One proton and five neutrons in the 0f7/2 shell with pairing and a quadrupole force: bounds on the lowest I = 9, T = 2 level

One proton and five neutrons occupy one j = 7/2 orbit, a finite basis of 16 states, as in the simplest model of ⁴⁶Sc on a ⁴⁰Ca core. In MeV,
H = −1.5 n₀ − 0.81 n₁ − 0.47 n₂ − 0.05 n₃ + 0.33 n₄ + 0.52 n₅ + 0.33 n₆ − 0.47 n₇,
where n_J counts the pairs of angular momentum J = 0, …, 7 (isospin 1 for even J, 0 for odd). The pair energies are those of a quadrupole–quadrupole attraction, rounded, with a further 0.5 MeV of attraction for J = 0. Bound E, the lowest of the two levels with total spin I = 9 and isospin T = 2.

Bounds are rounded outwards (lower ones down, upper ones up), and the certificate's collected terms down. Gaps and percentages come from the printed numbers.

⟨H⟩ depends only on the mean n_J ≥ 0, so minimizing it under any conditions that every state obeys bounds E from below. There are 6·5/2 = 15 pairs, so E ≥ 15·(−1.5) = −22.5. Written as a sum over pairs, T² fixes Y = n₀ + n₂ + n₄ + n₆ at T(T + 1)/2 + 3·6·4/8 = 12. Likewise I² fixes X = 2 n₁ + 6 n₂ + 12 n₃ + 20 n₄ + 30 n₅ + 42 n₆ + 56 n₇ at I(I + 1) + 6·4·j(j + 1) = 90 + 378 = 468. These sum rules give −6.34, at n₀ = 34/7, n₆ = 50/7 and n₇ = 3.

The square of the rank-k multipole operator (k = 2, …, 7) can't be negative. Recoupled into pairs, it is G_k = 6 + 2 Σ R_k(J) n_J ≥ 0, with R_k(J) = −8(−1)^J{7/2 7/2 J; 7/2 7/2 k} (a 6j symbol). The isovector one (k ≥ 1) is G′_k = 18 + 2 (Σ_(J even) − 3 Σ_(J odd)) R_k(J) n_J ≥ 0. The SO(5) quasi-spin Casimir gives n₀ = [(6 − v)(16 − v)/4 + t(t + 1) − 6]/8 at seniority v and reduced isospin t. State counting allows (v, t) = (4, 1), so n₀ = 1/4.

Of these 15 inequalities the minimum violates six. Each step imposes the violated one that raises the bound most. Only the closest runners-up are named, and bounds come from the unrounded minima.
1. Imposing n₀ ≤ 1/4 gives E ≥ −2.21, at n₀ = 1/4, n₂ = 43/8, n₆ = 51/8 and n₇ = 3. In its place, G₃ (which was −9.8) would give −2.45, G₇ (which was −3.7) would give −4.51 and G₅ (which was −5.4) would give −4.86.
2. G₄ = 6 + (1386 n₀ + 506 n₁ − 462 n₂ − 606 n₃ + 154 n₄ + 618 n₅ − 462 n₆ + 98 n₇)/693 is −10/11 there. Imposing G₄ ≥ 0 gives E ≥ −1.71, at n₀ = 1/4, n₂ = 19/4, n₄ = 45/44, n₆ = 263/44 and n₇ = 3. In its place, G₃ (which was −0.31) would give −2.10 and G′₁ (which was −0.95) would give −2.15.
3. G′₁ = 18 − (126 n₀ − 354 n₁ + 102 n₂ − 234 n₃ + 46 n₄ − 18 n₅ − 42 n₆ + 294 n₇)/63 is −20/21 there. Imposing G′₁ ≥ 0 gives E ≥ −1.68, at n₀ = 1/4, n₁ = 5/72, n₂ ≈ 4.67, n₄ ≈ 0.977, n₆ ≈ 6.10 and n₇ = 211/72.
Now all 15 hold. For a certificate, subtract the conditions with rounded multipliers, collect terms, and give all 15 pairs the lowest coefficient:
H ≥ H − 2.363 (1/4 − n₀) − 0.55 G₄ − 0.0391 G′₁ − 1.312 (Y − 12) − 0.01974 (X − 468)
≥ 20.3877 − 1.4708 n₀ − 1.4708 n₁ − 1.4705 n₂ + 0.0488 n₃ − 1.4705 n₄ − 0.5739 n₅ − 1.4705 n₆ − 1.4708 n₇
≥ 20.3877 − 15·1.4708 ≥ −1.68.
Leaving out one group at a time, the linear program falls to −2.19 without seniority, to −1.96 without the even-rank G_k and to −1.71 without the G′_k, and can spare the odd-rank G_k.

Trial states in this sector bound E from above. The best I = 9, T = 2 vector in 4 determinants (5 ms), with n_J ≈ 0.25, 0.26, 2.31, 0.25, 3.07, 0.67, 6.37, 1.81, gives E ≤ 0.93. (A state of greatest G₂ does as well, to two decimals.) The best vector's excess of 2.61 MeV over −1.68 comes from the certificate's terms (multiplier times value in the unrounded state), led by 0.55·2.22 for G₄ (47%), 0.8969·0.672 for n₅ (23%), 0.0391·9.93 for G′₁ (15%) and 1.5196·0.252 for n₃ (15%).

For O of the form a†a†a† (T1) or a†a†a (T2), the three-body terms of O†O + OO† ≥ 0 cancel, which leaves 37 matrix conditions on the n_J, of size ≤ 8. Step 3 violates eleven, above all T2 at rank 1/2 and isospin 1/2. That one implies −39 n₀ + 24 n₁ − 4 n₂ + 21 n₃ + 127 n₄ + 55 n₅ − 67 n₆ + 39 n₇ ≥ 0, where step 3 has −197, and this cut alone gives −1.06. With all 37, a minimum (uncertified) has n_J ≈ 0.25, 0.41, 2.90, 0.00, 2.74, 0.27, 6.11, 2.32.
conditions | E ≥ | gap | time
sum rules | −6.34 | 360% | <1 ms
linear program | −1.68 | 129% | 1 ms
+ T1 | −1.14 | 102% | 20 ms
+ T2 | −0.10 | 51% | 60 ms
Gaps to the upper bound are shares of the 2.02 MeV spread of the pair energies. So −0.10 ≤ E ≤ 0.93 MeV, with the lower bound from the T2 row, whose own certificate isn't printed.

Nearby spins have these numbers of levels, two lower bounds and upper bound.
I | levels | linear program | + T1, T2 | E ≤
4 | 5 | −3.41 | −2.43 | −0.72
5 | 6 | −3.26 | −2.10 | −0.61
6 | 4 | −3.09 | −1.97 | −0.80
7 | 4 | −2.83 | −1.54 | −0.05
8 | 3 | −2.44 | −1.01 | 0.35
9 | 2 | −1.68 | −0.10 | 0.93
10 | 1 | −1.27 | 0.37 | 1.75
11 | 1 | −0.77 | 0.90 | 2.16
The lowest T = 2 level lies at or below −0.80. Run on all 11 possible spins, listed or not, the linear program leaves I ≤ 10 for it, the least bound among the rest being −0.77 at I = 11. Adding T1 and T2 leaves I ≤ 8, the least bound among the rest being −0.10 at I = 9.